Critical couplings of the finite-range well r²(1 − r²)² in two dimensions, from Birman–Schwinger traces

In the continuum in two dimensions, H = −∇² − g v(r) (ħ = 1, mass ½), with v(r) = r²(1 − r²)² for r < 1 and v = 0 beyond. Bound states with |m| = 1 appear at couplings g₁ < g₂ < …. Bound the first two from the sums Tₙ = Σⱼ gⱼ⁻ⁿ, then repeat for |m| = 2 and for |m| = 3.

Bounds are rounded outwards (lower ones down, upper ones up). Percentages come from the printed numbers.

At zero energy the radial function is r f, with f″ + 3f′/r = −g v f and f(0) = 1. It joins 1/r at r = 1 when the Jost function D(g) = f(1) + f′(1)/2 vanishes. In f = Σ(−g)ⁿfₙ, with f₀ = 1, the step from v fₙ to fₙ₊₁ turns r^p into r^(p+2)/((p + 2)(p + 4)). With D = Σ(−g)ⁿdₙ, so that dₙ₊₁ = ∫₀¹ r v fₙ dr/2:

v f₀ = r² − 2r⁴ + r⁶
f₁ = r⁴/24 − r⁶/24 + r⁸/80
d₁ = 1/8 − 1/6 + 1/16 = 1/48 ≈ 0.02083333
v f₁ = r⁶/24 − r⁸/8 + 11r¹⁰/80 − r¹²/15 + r¹⁴/80
f₂ = r⁸/1920 − r¹⁰/960 + 11r¹²/13440 − r¹⁴/3360 + r¹⁶/23040
d₂ = 1/384 − 1/160 + 11/1920 − 1/420 + 1/2560 = 1/10752 ≈ 0.00009300595
v f₂ = r¹⁰/1920 − r¹²/480 + 23r¹⁴/6720 − r¹⁶/336 + 47r¹⁸/32256 − 31r²⁰/80640 + r²²/23040
f₃ = r¹²/322560 − r¹⁴/107520 + 23r¹⁶/1935360 − r¹⁸/120960 + 47r²⁰/14192640 − 31r²²/42577920 + r²⁴/14376960
d₃ = 1/5677056 ≈ 1.761476×10⁻⁷
d₄ = 1/5449973760, d₅ = 1/8283960115200

Decimals are shown rounded, and later steps use unrounded values. D is the determinant Π(1 − g/gⱼ) of a positive kernel, so T₁ = d₁, T₂ = d₁T₁ − 2d₂, and so on by Newton's identities:

T₂ = 1/2304 − 1/5376 = 1/4032 ≈ 0.0002480159
T₃ = 1/193536 − 1/516096 + 1/1892352 = 1/266112 ≈ 3.757816×10⁻⁶
T₄ = 1/12773376 − 1/43352064 + 1/272498688 − 1/1362493440 = 13/223534080 ≈ 5.815668×10⁻⁸
T₅ ≈ 9.025666×10⁻¹⁰

Positivity means Tₙ^(−1/n) < g₁ < Tₙ₋₁/Tₙ. By Bonferroni's inequalities, the first zero of D cut off at order n is a lower bound for odd n and an upper one for even n. A validated node count gives 64.403813 < g₁ < 64.403814, and brackets give each printed bound's relative error, from the middle of that interval.

n | Tₙ^(−1/n) | Tₙ₋₁/Tₙ | zero at order n
1 | 48.0 (25%) | none | 48.0 (25%)
2 | 63.49 (1.4%) | 84.0 (30%) | 69.7 (8.2%)
3 | 64.321 (0.13%) | 66.0 (2.5%) | 64.13 (0.43%)
4 | 64.3946 (0.014%) | 64.62 (0.34%) | 64.416 (0.019%)
5 | 64.4027 (0.0017%) | 64.435 (0.048%) | 64.40346 (0.00055%)

Four traces also define a 2×2 Ritz problem, (T₁ − gT₂)(T₃ − gT₄) = (T₂ − gT₃)², or g² − 924g + 55440 = 0. Its roots G₁ ≈ 64.503 and G₂ ≈ 859.50 give g₁ ≤ 64.503, 2.2 times closer than T₃/T₄, and g₂ ≤ 860. Taking G₂⁻⁴ ≈ 1.83×10⁻¹² out of T₄ raises that trace's bound from 64.39469 to g₁ ≥ 64.39520, which removes 5.6% of its error. Taking G₁⁻² ≈ 0.00024035 out of T₂ gives g₂ ≥ 361, which is 14% below the node count's g₂ ≈ 419.93.

For |m| = 2, the divisor is (p + 2)(p + 6) and D = f(1) + f′(1)/4:
v f₀ = r² − 2r⁴ + r⁶
f₁ = r⁴/32 − r⁶/30 + r⁸/96
d₁ = 1/16 − 1/12 + 1/32 = 1/96 ≈ 0.01041667
v f₁ = r⁶/32 − 23r⁸/240 + 13r¹⁰/120 − 13r¹²/240 + r¹⁴/96
f₂ = r⁸/3072 − 23r¹⁰/33600 + 13r¹²/23040 − 13r¹⁴/60480 + r¹⁶/30720
d₂ = 1/1024 − 23/9600 + 13/5760 − 13/13440 + 1/6144 = 107/3225600 ≈ 0.00003317212
d₃ = 2707/53648179200, d₄ ≈ 4.475833×10⁻¹¹
T₂ = 1/9216 − 107/1612800 = 17/403200 ≈ 0.00004216270
T₃ = 17/38707200 − 107/309657600 + 2707/17882726400 = 17527/71530905600 ≈ 2.450270×10⁻⁷
T₄ ≈ 2.552364×10⁻⁹ − 1.398626×10⁻⁹ + 5.256081×10⁻¹⁰ − 1.790333×10⁻¹⁰ ≈ 1.500313×10⁻⁹
Then g² − 1645.612g + 240654.2 = 0, so 160.68 ≤ g₁ ≤ 162.3 and, from T₂, 489 ≤ g₂ ≤ 1484.

For |m| = 3, the divisor is (p + 2)(p + 8) and D = f(1) + f′(1)/6:
v f₀ = r² − 2r⁴ + r⁶
f₁ = r⁴/40 − r⁶/36 + r⁸/112
d₁ = 1/24 − 1/18 + 1/48 = 1/144 ≈ 0.006944444
v f₁ = r⁶/40 − 7r⁸/90 + 451r¹⁰/5040 − 23r¹²/504 + r¹⁴/112
f₂ = r⁸/4480 − 7r¹⁰/14400 + 451r¹²/1088640 − 23r¹⁴/141120 + r¹⁶/39424
d₂ = 1/1920 − 7/5400 + 451/362880 − 23/42336 + 1/10752 = 869/50803200 ≈ 0.00001710522
d₃ ≈ 2.163277×10⁻⁸, d₄ ≈ 1.663730×10⁻¹¹
T₂ = 1/20736 − 869/25401600 = 89/6350400 ≈ 0.00001401487
T₃ = 89/914457600 − 869/7315660800 + 172343/2655584870400 ≈ 4.343751×10⁻⁸
T₄ ≈ 3.016494×10⁻¹⁰ − 2.397274×10⁻¹⁰ + 1.502276×10⁻¹⁰ − 6.654920×10⁻¹¹ ≈ 1.456004×10⁻¹⁰
Then g² − 2616.820g + 684430.1 = 0, so 287.8 ≤ g₁ ≤ 294.8 and, from T₂, 631 ≤ g₂ ≤ 2323.

In these two cases node counts give g₁ ≈ 160.88 and 288.99, and g₂ ≈ 611.22 and 833.11, so g₂/g₁ goes from 6.52 to 3.80 and 2.88. Bargmann's 1/T₁ now falls short of g₁ by 40% and 50%, and T₂^(−1/2) by 4.3% and 7.6%. Since 294.8 < 361, the first |m| = 3 level binds before the second |m| = 1 level.